Critical couplings of the well r e^(−r) + r e^(−3r), from Birman–Schwinger traces

In the continuum in three dimensions, H = −∇² − g v(r) (ħ = 1, mass ½), with v(r) = r e^(−r) + r e^(−3r). Bound states with ℓ = 0 appear at couplings g₁ < g₂ < …. Bound the first two from the sums Tₙ = Σⱼ gⱼ⁻ⁿ, then repeat for v multiplied by e^(−r) and for v multiplied by r.

Bounds are rounded outwards (lower ones down, upper ones up). Percentages come from the printed numbers.

At zero energy the reduced radial function obeys f″ = −g v f. Starting from f(∞) = 1, it is regular when the Jost function D(g) = f(0) vanishes. In f = Σ(−g)ⁿfₙ, with f₀ = 1, each fₙ₊₁ is v fₙ integrated twice from infinity. With D = Σ(−g)ⁿdₙ:

v f₀ = r e^(−r) + r e^(−3r)
f₁ = (2 + r)e^(−r) + (2/27 + r/9)e^(−3r)
d₁ = 2 + 2/27 = 56/27 ≈ 2.074074
v f₁ = (2r + r²)e^(−2r) + (56r/27 + 10r²/9)e^(−4r) + (2r/27 + r²/9)e^(−6r)
f₂ = (7/8 + r + r²/4)e^(−2r) + (157/1728 + 43r/216 + 5r²/72)e^(−4r) + (7/5832 + r/243 + r²/324)e^(−6r)
d₂ = 7/8 + 157/1728 + 7/5832 = 45119/46656 ≈ 0.9670568
d₃ ≈ 0.1941548, d₄ ≈ 0.02159455, d₅ ≈ 0.001523388

Decimals are shown rounded, and later steps use unrounded values. D is the determinant Π(1 − g/gⱼ) of a positive kernel, so T₁ = d₁, T₂ = d₁T₁ − 2d₂, and so on by Newton's identities:

T₂ = 3136/729 − 45119/23328 = 6137/2592 ≈ 2.367670
T₃ = 42959/8748 − 315833/157464 + 130063274334893/223298222175000 ≈ 3.487440
T₄ ≈ 7.233208 − 2.289671 + 0.4026915 − 0.08637819 ≈ 5.259850
T₅ ≈ 7.959290

Positivity means Tₙ^(−1/n) < g₁ < Tₙ₋₁/Tₙ. By Bonferroni's inequalities, the first zero of D cut off at order n is a lower bound for odd n and an upper one for even n. A validated node count gives 0.66044281 < g₁ < 0.66044282, and brackets give each printed bound's relative error, from the middle of that interval.

n | Tₙ^(−1/n) | Tₙ₋₁/Tₙ | zero at order n
1 | 0.482 (27%) | none | 0.482 (27%)
2 | 0.649 (1.7%) | 0.876 (33%) | 0.732 (11%)
3 | 0.6594 (0.16%) | 0.679 (2.8%) | 0.6567 (0.57%)
4 | 0.66032 (0.019%) | 0.6631 (0.40%) | 0.66063 (0.028%)
5 | 0.660427 (0.0024%) | 0.66085 (0.062%) | 0.6604369 (0.00090%)

Four traces also define a 2×2 Ritz problem, (T₁ − gT₂)(T₃ − gT₄) = (T₂ − gT₃)², or g² − 9.103075g + 5.585473 = 0. Its roots G₁ ≈ 0.661676 and G₂ ≈ 8.4414 give g₁ ≤ 0.6617, 2.1 times closer than T₃/T₄, and g₂ ≤ 8.45. Taking G₂⁻⁴ ≈ 0.000197 out of T₄ raises that trace's bound from 0.6603233 to g₁ ≥ 0.6603295, which removes 5.2% of its error. Taking G₁⁻² ≈ 2.2841 out of T₂ gives g₂ ≥ 3.45, which is 15% below the node count's g₂ ≈ 4.0524.

For v multiplied by e^(−r):
v f₀ = r e^(−2r) + r e^(−4r)
f₁ = (1/4 + r/4)e^(−2r) + (1/32 + r/16)e^(−4r)
d₁ = 1/4 + 1/32 = 9/32 = 0.28125
v f₁ = (r/4 + r²/4)e^(−4r) + (9r/32 + 5r²/16)e^(−6r) + (r/32 + r²/16)e^(−8r)
f₂ = (7/512 + r/32 + r²/64)e^(−4r) + (7/1728 + 47r/3456 + 5r²/576)e^(−6r) + (7/32768 + r/1024 + r²/1024)e^(−8r)
d₂ = 7/512 + 7/1728 + 7/32768 = 15869/884736 ≈ 0.01793642
d₃ ≈ 0.0004924383, d₄ ≈ 7.485286×10⁻⁶
T₂ = 81/1024 − 15869/442368 = 19123/442368 ≈ 0.04322871
T₃ = 19123/1572864 − 15869/3145728 + 14522597/9830400000 ≈ 0.008590772
T₄ ≈ 0.002416155 − 0.000775369 + 0.000138498 − 0.000029941 ≈ 0.001749343
Then g² − 66.26476g + 300.7053 = 0, so 4.88973 ≤ g₁ ≤ 4.9004 and, from T₂, 25.1 ≤ g₂ ≤ 61.4.

For v multiplied by r:
v f₀ = r²e^(−r) + r²e^(−3r)
f₁ = (6 + 4r + r²)e^(−r) + (2/27 + 4r/27 + r²/9)e^(−3r)
d₁ = 6 + 2/27 = 164/27 ≈ 6.074074
v f₁ = (6r² + 4r³ + r⁴)e^(−2r) + (164r²/27 + 112r³/27 + 10r⁴/9)e^(−4r) + (2r²/27 + 4r³/27 + r⁴/9)e^(−6r)
f₂ = (57/8 + 21r/2 + 27r²/4 + 2r³ + r⁴/4)e^(−2r) + (209/768 + 335r/432 + 799r²/864 + 43r³/108 + 5r⁴/72)e^(−4r) + (19/17496 + 7r/1458 + r²/108 + 2r³/243 + r⁴/324)e^(−6r)
d₂ = 57/8 + 209/768 + 19/17496 = 4142057/559872 ≈ 7.398221
d₃ ≈ 3.772354, d₄ ≈ 1.052616
T₂ = 26896/729 − 4142057/279936 = 6186007/279936 ≈ 22.09793
T₃ ≈ 134.2245 − 44.93734 + 11.31706 ≈ 100.6042
T₄ ≈ 611.0774 − 163.4854 + 22.91356 − 4.210464 ≈ 466.2951
Then g² − 3.329651g + 0.6709891 = 0, so 0.215197 ≤ g₁ ≤ 0.21547 and, from T₂, 1.33 ≤ g₂ ≤ 3.12.

In these two cases node counts give g₁ ≈ 4.89064 and 0.215217, and g₂ ≈ 29.430 and 1.5465, so g₂/g₁ goes from 6.14 to 6.02 and 7.19. Bargmann's 1/T₁ now falls short of g₁ by 27% and 24%, and T₂^(−1/2) by 1.7% and 1.2%.